The Neumann gap of a polyomino of 20 squares

· · A B · · ·
· · C D E F ·
· G H I J K L
M N · · O P Q
R S · · · T ·

With ∂ψ/∂n = 0 on the boundary of these 20 unit squares, the continuum −∇² has λ₁ = 0. Bound λ₂. Where does the comparison with a graph lose?

Bounds are rounded outwards (lower ones down, upper ones up). Widths come from the printed bounds.

Let m be the mean of ψ on a square. Over adjacent pairs, Σ(m − m′)² ≤ ∫|∇ψ|², and the variance within the squares is at most ∫|∇ψ|²/π². Adding the variances between and within them gives 1/λ₂ ≤ 1/a + 1/π², where a is the gap of the squares' graph Laplacian.

Dropping AC, CH, EJ, FK, OP, PQ and RS leaves a tree. Join every pair of squares by its path. By Cauchy–Schwarz, 20/a is at most the largest total length of the paths through one link.

link | smaller side | sizes | each side's summed distances to it | total length
IJ | JKLOPQT | 7, 13 | 12, 32 | 7×13 + 13×12 + 7×32 = 471
HI | GHMNRS | 6, 14 | 13, 32 | 6×14 + 14×13 + 6×32 = 458
GH | GMNRS | 5, 15 | 8, 46 | 5×15 + 15×8 + 5×46 = 425
DI | ABCDEF | 6, 14 | 7, 38 | 6×14 + 14×7 + 6×38 = 410
JK | KLPQT | 5, 15 | 6, 46 | 5×15 + 15×6 + 5×46 = 395
GN | MNRS | 4, 16 | 4, 61 | 4×16 + 16×4 + 4×61 = 372
MN | MR | 2, 18 | 1, 78 | 2×18 + 18×1 + 2×78 = 210
KL | LQ | 2, 18 | 1, 64 | 2×18 + 18×1 + 2×64 = 182
KP | PT | 2, 18 | 1, 64 | 2×18 + 18×1 + 2×64 = 182
BD | AB | 2, 18 | 1, 56 | 2×18 + 18×1 + 2×56 = 166
DE | EF | 2, 18 | 1, 56 | 2×18 + 18×1 + 2×56 = 166
MR | R | 1, 19 | 0, 96 | 19 + 96 = 115
LQ | Q | 1, 19 | 0, 82 | 19 + 82 = 101
PT | T | 1, 19 | 0, 82 | 19 + 82 = 101
NS | S | 1, 19 | 0, 80 | 19 + 80 = 99
AB | A | 1, 19 | 0, 74 | 19 + 74 = 93
EF | F | 1, 19 | 0, 74 | 19 + 74 = 93
CD | C | 1, 19 | 0, 58 | 19 + 58 = 77
JO | O | 1, 19 | 0, 56 | 19 + 56 = 75

So a ≥ 20/471 and λ₂ ≥ 0.0422. The full Laplacian has the diagonal (2, 2, 3, 4, 3, 2, 2, 3, 3, 4, 4, 2, 2, 3, 2, 4, 2, 2, 2, 1). With 0.0893 taken off it, the pivots are 1.91, 1.39, 2.19, 2.32, 2.48, 1.51, 1.91, 1.72, 1.36, 2.09, 2.23, 1.46, 1.91, 1.41, 1.06, 1.30, −0.944, 1.30, 0.541, 0.0018. Only Q's is negative, so a > 0.0893 and λ₂ ≥ 0.0884. From above, try a bilinear ψ with these corner values:

  ·   ·   0  −1  −1   ·   ·   ·
  ·   ·   1   0  −4  −9 −10   ·
  ·  13   7   1  −5  −9 −12 −14
 23  18  13   1  −7 −11 −13 −14
 23  22  22   · −11 −13 −14 −14
 24  24  24   ·   · −14 −14   ·

Summed from A to T, ∫|∇ψ|² = (12 + 46 + 172 + 154 + 124 + 34 + 364 + 576 + 304 + 120 + 52 + 16 + 94 + 316 + 112 + 28 + 4 + 16 + 24 + 4)/6 = 1286/3, ∫ψ² = (6 + 100 + 262 + 220 + 1702 + 3616 + 6034 + 1368 + 376 + 2364 + 4582 + 6328 + 16684 + 12808 + 4024 + 5866 + 6808 + 19468 + 19056 + 6808)/36 = 29620/9 and ∫ψ = 1. Without its mean, ψ gives λ₂ ≤ 0.131. On triangles of diameter h, Crouzeix–Raviart elements with Liu's correction, and conforming linear ones, give these lower and upper bounds:

h | edges | lower | upper | width/upper | time
1 | 134 | 0.101 | 0.132 | 23% | 10 ms
1/2 | 508 | 0.109 | 0.122 | 11% | 30 ms
1/4 | 1976 | 0.1124 | 0.1172 | 4.1% | 60 ms
1/8 | 7792 | 0.1138 | 0.1157 | 1.6% | 0.4 s (also bounding λ₃ to λ₆)

Test each step on an accurate normalized trial state, of energy 0.1147 (uncertified). Its Σ(m − m′)² is 0.0915, which is 80% of that energy. Its means carry 99.2% of the norm, and their Rayleigh quotient on the graph is 0.0922, against a ≈ 0.0894. The largest jumps in m are 0.14 at GH, 0.12 at HI, 0.12 at GN and 0.096 at IJ.